Strictly correlated electrons in As⁺ 1s² (2s,2p)⁸ (3s,3p)⁸ 3d⁹ (4s,4p)⁵

In the continuum and atomic units, As⁺ is given a spherical model density ρ by Slater's rules, with ζ rounded to two decimals. Each shell's radial distribution is ∝ r²ⁿ exp(−2ζr): 1s² has n = 1, ζ = 33 − 0.3 = 32.7; (2s,2p)⁸ has n = 2, ζ = (33 − 7·0.35 − 2·0.85)/2 → 14.43; (3s,3p)⁸ has n = 3, ζ = (33 − 7·0.35 − 8·0.85 − 2)/3 → 7.25; 3d⁹ has n = 3, ζ = (33 − 8·0.35 − 18)/3 → 4.07; (4s,4p)⁵ has n = 3.7, ζ = (33 − 4·0.35 − 17·0.85 − 10)/3.7 → 1.93. Pairs at distance d repel with w = 1/d. V is the least mean repulsion of any plan, a joint distribution of the 32 positions with density ρ.

Bounds on V and on integrals are rounded outwards (lower ones down, upper ones up), and percentages come from the printed numbers unless stated otherwise. The tangent's constant term is rounded down.

Per electron, the shells have
shell | ⟨1/r⟩ | ⟨r⟩ | ⟨r²⟩ | mean 1/d with itself and later shells
1s | 32.7 | 0.0459 | 0.00281 | 20.44, 7.064, 2.416, 1.357, 0.5216
2sp | 7.21 | 0.173 | 0.0360 | 5.242, 2.373, 1.354, 0.5216
3sp | 2.42 | 0.483 | 0.266 | 1.872, 1.272, 0.5211
3d | 1.36 | 0.860 | 0.845 | 1.051, 0.5143
4sp | 0.522 | 2.18 | 5.30 | 0.4152
The Hartree energy is U = ½∬ρρ/d ≈ 2·20.44 + 16·7.064 + 16·2.416 + 18·1.357 + 10·0.5216 + 32·5.242 + 64·2.373 + 72·1.354 + 40·0.5216 + 32·1.872 + 72·1.272 + 40·0.5211 + 40.5·1.051 + 45·0.5143 + 12.5·0.4152 ≈ 903.4. The unrounded terms give 903.395, which is used below.

A first bound uses only ∫r²ρ ≈ 2·0.00281 + 8·0.0360 + 8·0.266 + 9·0.845 + 5·5.30 ≈ 36.5. As Σ_{i<j} d² = 32Σ|r_i|² − |Σr_i|², the mean d² of the 496 pairs is at most (2/31)·36.5 ≈ 2.35, and since w is falling and convex in d², V is at least 496 times w at that d²: V ≥ 323.

For a closed-form bound, project each position stereographically to a unit vector X in four dimensions, with r = 0.25 on the equator. Then 1/d = cc′/|X − X′| for c² = 0.5/(0.0625 + r²). By its tangent in |X − X′|² near 1.45², 1/|X − X′| is at least 0.7064 + 0.328 X·X′. The pair sums are squares of Σc and ΣcX less self-terms, and a mean square is at least the squared mean. With ∫ρc ≥ 45.03, ∫ρc² ≤ 84.68 and |∫ρcX| ≥ 0.95, this gives V ≥ ½[0.7064(45.03² − 84.68) + 0.328(0.95² − 84.68)] ≥ 672.

Upper bounds. The mean number N(r) within r is 1, 2, … at r = 0.0394, 0.0670, 0.0939, 0.117, 0.139, 0.160, 0.183, 0.208, 0.237, 0.271, 0.309, 0.350, 0.390, 0.430, 0.470, 0.510, 0.552, 0.595, 0.641, 0.692, 0.747, 0.809, 0.879, 0.962, 1.06, 1.19, 1.37, 1.62, 1.93, 2.28, 2.77. Cut ρ into 3200 thin shells of equal weight, deal them into 100 equally likely configurations, optimize each one's angles and rotate it at random. Placing electrons at N(r) = t, 1 + t, 2 + t, … for 0 < t < 1 gives V ≤ 765.92, the zigzag t, 2 − t, 2 + t, 4 − t, 4 + t, … gives 764.46, and annealing the deal gives 764.20 (42 s).

Lower bounds. Suppose w ≥ g = u(r) + u(r′) + Σ_{l≤L} K_l(r, r′) P_l(cos θ) at all radii and mutual angles θ, where each kernel K_l is positive semidefinite. Summed over all pairs and self-pairs, its term is a sum of squared multipole moments, which average at least those of ρ (zero for l > 0). So V ≥ 31∫ρu + ½∬ρρK₀ − ½Σ∫ρK_l(r, r). A semidefinite program finds g in 22 radial splines, and interval arithmetic checks it everywhere, lowering it slightly where needed. Gaps to the best plan are relative to U − V ≈ 139:
L | unknowns | V ≥ | gap | time | g at r = r′ = 0.51
0 | 253 | 595.69 | 121% | 10 s | 0.98
1 | 506 | 732.32 | 23% | 19 s | 1.38 + 0.61 cos θ
2 | 759 | 754.71 | 6.8% | 21 s | 1.51 + 0.80 cos θ + 0.27 P₂
3 | 1012 | 762.28 | 1.4% | 26 s | 1.60 + 0.96 cos θ + 0.46 P₂ + 0.16 P₃
4 | 1265 | 763.38 | 0.59% | 38 s | 1.63 + 1.02 cos θ + 0.54 P₂ + 0.22 P₃ + 0.06 P₄
6 | 1771 | 763.48 | 0.52% | 52 s | 1.64 + 1.04 cos θ + 0.57 P₂ + 0.25 P₃ + 0.08 P₄ + 0.01 P₅
8 | 2277 | 763.53 | 0.48% | 82 s | 1.64 + 1.04 cos θ + 0.57 P₂ + 0.25 P₃ + 0.08 P₄ + 0.02 P₅
Terms of g under 0.005 in size are left out.

So 763.53 ≤ V ≤ 764.20, and rounding outwards, −139.87 ≤ V − U ≤ −139.19. What follows is uncertified. In the best plan, multipole fluctuations account for 3% of the unrounded gap (l = 1), 4% (l = 2), 5% (l = 3), 4% (l = 4), 3% (l = 5), 2% (l = 6) and 3% (l = 7). The rest is any other l, w − g on the plan's pairs, and discretization. The point-charge-plus-continuum model of V − U, −1.451∫ρ^(4/3) + 0.005317∫|∇ρ|²/ρ^(4/3) ≈ −144.98 + 5.73 = −139.25, lies inside that bracket.

The bound's derivative approximates the Kantorovich potential v = δV/δρ; a trap −v would balance the repulsion. The last three columns are averages over the best plan, for an electron at r and for the count within r:
r | N(r) | ρ | v − v(3.7) | r² × outward force | distance to nearest neighbour | count's variance
0.017 | 0.21 | 7417 | 107 | 0.05 | 0.081 | 0.2
0.029 | 0.60 | 3534 | 104 | 0.20 | 0.074 | 0.2
0.12 | 4.13 | 253 | 79.7 | 3.26 | 0.12 | 0.3
0.19 | 7.31 | 90 | 66.3 | 5.92 | 0.16 | 0.3
0.3 | 10.77 | 22 | 52.0 | 9.33 | 0.24 | 0.5
0.44 | 14.25 | 10 | 40.4 | 12.89 | 0.34 | 0.4
0.58 | 17.66 | 5.4 | 32.5 | 15.95 | 0.43 | 0.7
0.75 | 21.05 | 2.4 | 25.8 | 18.85 | 0.55 | 1.1
1 | 24.40 | 0.81 | 18.9 | 22.08 | 0.67 | 1.2
1.6 | 27.93 | 0.11 | 9.95 | 26.12 | 1.1 | 0.9
3.1 | 31.43 | 0.0084 | 1.57 | 29.33 | 2.4 | 0.3
3.7 | 31.82 | 0.0022 | 0 | 29.86 | 2.8 | 0.2

How closely the rounded series for g follow w at r = r′ = 0.51 (rounded and not yet lowered, they can slightly exceed it):
θ | w | L = 1 | L = 2 | L = 4 | L = 8
15° | 7.51 | 1.97 | 2.53 | 3.32 | 3.42
30° | 3.79 | 1.91 | 2.37 | 2.92 | 2.98
45° | 2.56 | 1.81 | 2.14 | 2.42 | 2.43
60° | 1.96 | 1.69 | 1.88 | 1.96 | 1.96
75° | 1.61 | 1.54 | 1.61 | 1.61 | 1.61
90° | 1.39 | 1.38 | 1.38 | 1.38 | 1.39
105° | 1.24 | 1.22 | 1.20 | 1.23 | 1.23
120° | 1.13 | 1.08 | 1.08 | 1.13 | 1.13
150° | 1.01 | 0.85 | 0.99 | 1.01 | 1.02
180° | 0.98 | 0.77 | 0.98 | 0.99 | 0.98

Each program's dual is a relaxed pair distribution. In any plan 32 + 2⟨Σ_{i<j} P_l(cos θ)⟩ is a mean square, but these distributions need to keep it nonnegative only for l ≤ L:
l | L = 1 | L = 2 | L = 4 | L = 8 | plan
1 | 0.3 | 0.2 | 0.3 | 0.3 | 0.4
2 | −445 | 2.0 | 1.1 | 1.0 | 1.9
3 | 75 | −430 | 2.4 | 2.4 | 2.7
4 | 376 | 330 | 12 | 13 | 13
5 | −19 | 1.3 | −64 | 31 | 22
6 | −232 | 306 | 183 | 128 | 108